A sum of squares for a compass model on an infinite decorated chain of four sites per cell

Each site has a spin ½ with Pauli matrices X, Y, Z, and a string is a product of these. H is the sum of h over all shifts of the site numbers by multiples of 4. Enclose the ground-state energy per cell, e₀, for
  (a) h = −X₁X₄ − 2Z₂Z₄ − 2X₂X₆ − Z₃Z₄ − X₃X₅ − Y₄Y₅
  (b) h = −X₁X₄ − Z₂Z₄ − 2X₂X₆ − Y₃Y₄ − Z₃Z₅ − 2X₄X₅
  (c) h = 2X₁X₄ + Z₂Z₄ + 3X₂X₆ + 2X₃X₄ + 2Z₃Z₅ + 3Y₄Y₅

Bounds are rounded outwards (lower ones down, upper ones up). Unless stated otherwise, percentages come from the rounded numbers as printed.

(a) Giving each term its own lowest eigenvalue, e₀ ≥ −8. The aim is to write the energy as a constant plus squares A†A, whose means cannot be negative. H is unchanged by shifts. Average the ground state over them, and write ≃ between operators that then have equal means. In A†A, two strings with real coefficients leave a cross term only if they commute, and a relative factor i reverses that. Take
  A₁ = 2 − 6Y₄Y₅ − 5iX₃Y₄Z₅ + 3iZ₃X₄Y₅ − iY₂Z₄X₆
    A₁†A₁ = 75 − 24Y₄Y₅ − 60X₃X₅ − 36Z₃Z₄ − 12Y₂X₄Y₅X₆
  A₂ = 4 − 5X₁X₄ − 2Y₄Y₅ − 2iX₁Z₃Y₄ + iZ₃X₄Y₅ − 2iY₂Z₄X₆
    A₂†A₂ = 54 − 40X₁X₄ − 16Y₄Y₅ − 24Z₃Z₄ + 20X₁Y₂Y₄X₆ − 8Y₂X₄Y₅X₆
  A₃ = 6Z₂ − 4Z₄ + iX₁Y₄ − iX₄Y₅ − 4iY₂X₆
    A₃†A₃ = 70 − 48Z₂Z₄ − 48X₂X₆ − 8X₁X₄ − 8Y₄Y₅ − 8X₁Y₂Y₄X₆ + 8Y₂X₄Y₅X₆
Let W = 2A₁†A₁ + 2A₂†A₂ + 5A₃†A₃, and compare it with the energy term by term:
operator | coefficient in W | in 120h
X₁X₄ | 2·(−40) + 5·(−8) = −120 | −120
Z₂Z₄ | 5·(−48) = −240 | −240
X₂X₆ | 5·(−48) = −240 | −240
Z₃Z₄ | 2·(−36) + 2·(−24) = −120 | −120
X₃X₅ | 2·(−60) = −120 | −120
Y₄Y₅ | 2·(−24) + 2·(−16) + 5·(−8) = −120 | −120
Y₂X₄Y₅X₆ | 2·(−12) + 2·(−8) + 5·8 = 0 | 0
X₁Y₂Y₄X₆ | 2·20 + 5·(−8) = 0 | 0
1 | 2·75 + 2·54 + 5·70 = 608 | 0
So 120h ≃ W − 608. As ⟨W⟩ ≥ 0, e₀ ≥ −76/15 ≥ −5.0667.

For an upper bound, start from the uniform mixture with X₁X₄ = X₃X₅ = X₂X₆ = 1, repeated every four sites. With c = cos θ and s = sin θ, U = exp(iθG/2) has U†PU = cP + i·sPG if P anticommutes with G. Apply U, with all its repeats, in turn for
  G = X₁Z₂Y₄, c₁ = 12/13, s₁ = 5/13
  G = Y₃Z₄X₅, c₂ = 15/17, s₂ = 8/17
  G = X₃Y₄Z₅, c₃ = 24/25, s₃ = −7/25
Only products of the fixed strings have nonzero means in the starting state, so ⟨X₁X₄⟩ = c₁c₂c₃² = 20736/27625, ⟨Z₂Z₄⟩ = s₁c₃ = 24/65, ⟨X₂X₆⟩ = c₁² = 144/169, ⟨Z₃Z₄⟩ = s₂ = 8/17, ⟨X₃X₅⟩ = c₂c₃ = 72/85, ⟨Y₄Y₅⟩ = −c₂s₃ = 21/85. This gives ⟨h⟩ = −20736/27625 − 2·(24/65) − 2·(144/169) − 8/17 − 72/85 − 21/85 ≤ −4.7579.

Hence −5.0667 ≤ e₀ ≤ −4.7579, a gap of 6.5% of the trial energy's depth below the spectrum's mean (at 0). A ring of 12 sites gives −4.807 (uncertified). Of the unrounded lower bound's slack in that ring, in shares rounded to add up, the squares in turn hold 5%, 21%, 74%.

(b) Term by term, e₀ ≥ −8. Average as before. Take
  A₁ = 3 − Z₂Z₄ − 3X₂X₆
    A₁² = 19 − 6Z₂Z₄ − 18X₂X₆
  A₂ = 6 − 2Y₃Y₄ − 6X₄X₅ − 3iZ₃X₄Y₅
    A₂†A₂ = 85 − 24Y₃Y₄ − 72X₄X₅ − 36Z₃Z₅
  A₃ = 2 − 3Z₂Z₄ − 3Y₃Y₄ − 3iX₁Y₃Z₄ + 3iX₁Z₂Y₄
    A₃†A₃ = 40 − 12Z₂Z₄ − 12Y₃Y₄ − 36X₁X₄
Let W = 4A₁² + A₂†A₂ + A₃†A₃:
operator | in W | in 36h
X₁X₄ | −36 | −36
Z₂Z₄ | 4·(−6) − 12 = −36 | −36
X₂X₆ | 4·(−18) = −72 | −72
Y₃Y₄ | −24 − 12 = −36 | −36
Z₃Z₅ | −36 | −36
X₄X₅ | −72 | −72
1 | 4·19 + 85 + 40 = 201 | 0
So 36h ≃ W − 201. Thus e₀ ≥ −67/12 ≥ −5.5834.

For an upper bound, take these blocks side by side (unnormalized, with Z = 1 on ↑), repeated every four sites:
  |↑⟩ − |↓⟩ on site 2, with ⟨X₂⟩ = −1, ⟨Z₂⟩ = 0
  6|↑↑↑⟩ + 4|↑↑↓⟩ + 7|↑↓↑⟩ + 5|↑↓↓⟩ + 3|↓↑↑⟩ + 4|↓↑↓⟩ + |↓↓↑⟩ + 2|↓↓↓⟩ on sites 3, 4 and 5, with ⟨X₄⟩ = ⟨X₅⟩ = 73/78, ⟨Z₄⟩ = −1/78, ⟨Y₃Y₄⟩ = ⟨Z₃Z₅⟩ = 9/26, ⟨X₄X₅⟩ = 34/39
A term's mean is the product of its parts' means in the blocks. This gives ⟨h⟩ = −(73/78)·(73/78) − 2·(−1)·(−1) − 9/26 − 9/26 − 2·(34/39) ≤ −5.3118.

Hence −5.5834 ≤ e₀ ≤ −5.3118, a gap of 5.1% of the trial energy's depth below the spectrum's mean (at 0). A ring of 12 sites gives −5.393. The squares hold 30%, 35%, 35%.

(c) Term by term, e₀ ≥ −13. Average as before. Take
  A₁ = 6 + Z₂Z₄ + 6X₂X₆
    A₁² = 73 + 12Z₂Z₄ + 72X₂X₆
  A₂ = 6 + 4X₃X₄ + 4Z₃Z₅ + 3Y₄Y₅
    A₂² = 77 + 48X₃X₄ + 48Z₃Z₅ + 36Y₄Y₅
  A₃ = 4X₁ + 5X₄ − iZ₂Y₄ + 3iZ₄Y₅
    A₃†A₃ = 51 + 40X₁X₄ + 10Z₂Z₄ + 30Y₄Y₅
Let W = 5A₁² + 5A₂² + 6A₃†A₃:
operator | in W | in 120h
X₁X₄ | 6·40 = 240 | 240
Z₂Z₄ | 5·12 + 6·10 = 120 | 120
X₂X₆ | 5·72 = 360 | 360
X₃X₄ | 5·48 = 240 | 240
Z₃Z₅ | 5·48 = 240 | 240
Y₄Y₅ | 5·36 + 6·30 = 360 | 360
1 | 5·73 + 5·77 + 6·51 = 1056 | 0
So 120h ≃ W − 1056. Thus e₀ ≥ −44/5 = −8.8.

For an upper bound, take these blocks side by side, repeated every eight sites:
  |↑↑⟩ − |↑↓⟩ + |↓↑⟩ − |↓↓⟩ on sites 2 and 6, with ⟨X₂⟩ = 1, ⟨Z₂⟩ = ⟨Z₆⟩ = 0, ⟨X₆⟩ = ⟨X₂X₆⟩ = −1
  |↑↑↑⟩ − 3|↑↑↓⟩ + 2|↑↓↑⟩ − 2|↑↓↓⟩ − 2|↓↑↑⟩ + 2|↓↑↓⟩ − 3|↓↓↑⟩ + |↓↓↓⟩ on sites 3, 4 and 5, with ⟨X₄⟩ = 8/9, ⟨Z₄⟩ = 0, ⟨X₅⟩ = ⟨X₃X₄⟩ = −7/9, ⟨Z₃Z₅⟩ = ⟨Y₄Y₅⟩ = −4/9
  |↑↑↑⟩ − 3|↑↑↓⟩ + 2|↑↓↑⟩ − 2|↑↓↓⟩ − 2|↓↑↑⟩ + 2|↓↑↓⟩ − 3|↓↓↑⟩ + |↓↓↓⟩ on sites 7, 8 and 9, with ⟨X₈⟩ = 8/9, ⟨Z₈⟩ = 0, ⟨X₉⟩ = ⟨X₇X₈⟩ = −7/9, ⟨Z₇Z₉⟩ = ⟨Y₈Y₉⟩ = −4/9
The terms of h and of its shift by 4 give e₀ ≤ [2·(−7/9)·(8/9) + 3·(−1) + 2·(−7/9) + 2·(−4/9) + 3·(−4/9) + 2·(−7/9)·(8/9) + 3·(−1) + 2·(−7/9) + 2·(−4/9) + 3·(−4/9)]/2 = −661/81 ≤ −8.1604.

Hence −8.8 ≤ e₀ ≤ −8.1604, a gap of 7.8% of the trial energy's depth below the spectrum's mean (at 0). A ring of 12 sites, which the trial state does not fit, gives −6.321.